Relaxation of a shock in a biased exclusion process with up to 2 particles a site

A particle hops from a site with a to a neighbour with b at rate u(a)v(b) times 2/3 to the right and 1/3 to the left, where u(1…2) = 1, 3 and v(0…1) = 4, 1. Detailed balance makes minus the generator similar to a symmetric H = Σhᵢ on the infinite chain. Bound Δ, the infimum of its positive spectrum over finite changes to the empty chain, the full chain and the kink that is empty on the left and full on the right.

All bounds are rounded outwards (lower ones down, upper ones up). The percentage width comes from the printed bounds, as does the percentage after “more than”, which is rounded up.

By occupations, minus the generator has these nonzero blocks on one bond:
01 10: [[4,−4], [−8,8]]/3, eigenvalues 0, 4
02 11 20: [[12,−12,0], [−2,3,−1], [0,−24,24]]/3, characteristic polynomial x(3x² − 39x + 116), eigenvalues 0, (39 − √129)/6, (39 + √129)/6
12 21: [[1,−1], [−2,2]], eigenvalues 0, 3
The largest eigenvalue of any block is at most 42/5. The slowest blocks on two bonds are
001 010 100: [[4,−4,0], [−8,12,−4], [0,−8,8]]/3, characteristic polynomial x(9x² − 72x + 112), eigenvalues 0, (12 − 4√2)/3, (12 + 4√2)/3
012 021 102 111 120 201 210: [[7,−3,−4,0,0,0,0], [−6,18,0,−12,0,0,0], [−8,0,20,−12,0,0,0], [0,−2,−2,6,−1,−1,0], [0,0,0,−24,27,0,−3], [0,0,0,−24,0,28,−4], [0,0,0,0,−6,−8,14]]/3, eigenvalues 0, 1.83, 3.89, 6.25, 8.07, …
022 112 121 202 211 220: [[12,−12,0,0,0,0], [−2,6,−3,−1,0,0], [0,−6,9,0,−3,0], [0,−24,0,36,−12,0], [0,0,−6,−2,9,−1], [0,0,0,0,−24,24]]/3, characteristic polynomial x(x − 4)(3x⁴ − 84x³ + 787x² − 2820x + 3024), eigenvalues 0, 1.86, 4, 5.11, 8.46, …
122 212 221: [[1,−1,0], [−2,3,−1], [0,−2,2]], characteristic polynomial x(x² − 6x + 7), eigenvalues 0, 3 − √2, 3 + √2

Upper bounds. A lone particle or hole has the band w(1 − (2√2/3)cos k), with w = 4 or 3, so Δ ≤ 0.17158. A kink's sector has exactly one zero mode, so by min–max the second level of any truncation is at least Δ. The configurations …0022…, …001122…, …0010122…, …002022…, …0012122… give [[12,−12,0,0,0], [−2,10,−4,−1,−3], [0,−8,19,0,0], [0,−24,0,48,0], [0,−6,0,0,16]]/3, whose lowest level is about 1.09 and whose second is at most 4.48. A droplet, a few particles in the empty chain or holes in the full one, has no zero mode, so its first level counts. It is taken up to translation, at k = 0. Keeping more and more configurations:
sector of | configurations kept | Δ ≤ | seconds, including any abandoned larger truncations
…0022… | 5, 19, 147 | 4.48, 2.69, 1.05 | 0.8
…00122… | 6, 22, 164 | 3.60, 1.94, 1.08 | 0.6
…00200… | 3, 5, 9, 15, 31 | 1.71, 0.832, 0.547, 0.479, 0.455 | 0.04
…002100… | 8, 19, 53, 134, 526 | 2.26, 1.23, 0.812, 0.703, 0.667 | 1
…22022… | 3, 5, 9, 15, 31 | 1.31, 0.636, 0.417, 0.364, 0.344 | 0.04
…220122… | 8, 19, 53, 134, 526 | 1.79, 0.959, 0.631, 0.541, 0.509 | 1

Lower bounds. Let εₘ be the least nonzero level of m consecutive terms with open ends. Terms more than 1 apart commute, so their products are ≥ 0, and ‖h‖ ≤ 42/5. Squaring the block and adding its translates, as Knabe did, then gives Δ ≥ (mεₘ − 42/5)/(m − 1), which no length below makes positive. More flexibly, a semidefinite program makes Σᵢⱼhᵢhⱼ/(m − |i − j|) − γΣhᵢ/m + Y⊗1 − 1⊗Y ≥ 0 on the block, where Y acts on the excited states of m − 1 terms, within each class of strings that they connect. Over all translates Y cancels and only distant products are missing, so H² ≥ γH and Δ ≥ γ.
m | largest matrix | εₘ ≥ | particles in it | unknowns in Y | γ | seconds
2 | 7 | 1.585 | 5 | 5 | 0.0371 | 0.03
3 | 19 | 1 | 7 | 57 | 0.154 | 0.07
4 | 51 | 0.7117 | 9 | 513 | 0.1702 | 0.3
5 | 141 | 0.5505 | 11 | 4355 | 0.17057 | 23
6 | 393 | 0.4516 | 13 | – | not run | 0.5

What mattered at m = 4. Each version of that inequality is limited by a worst block state (uncertified), whose products at distance 0, 1, … add up to about the best γ, in units of its energy. With Y = 0 it has 13, 34, 37, 16% of its energy on successive terms, whereas Y forces equal shares.
version | % of its energy in the leading parts of h, by particles n on the bond | products by distance | γ
Y = 0 | n = 2: 43, n = 1: 30, n = 3: 27 | 4.232, −4.633, 0.048, 0.002 | none
no products beyond distance 1 | n = 2: 44, n = 1: 32, n = 3: 24 | 4.350, −4.233 | 0.116
full | n = 3: 80, n = 1: 11, n = 2: 9 | 3.319, −3.155, 0.006, 0.0004 | 0.1702

So 0.17057 ≤ Δ ≤ 0.17158, a width of 0.59% of the upper bound. No kink or droplet has a positive level more than 0.59% below the lower of the lone particle's and hole's bands.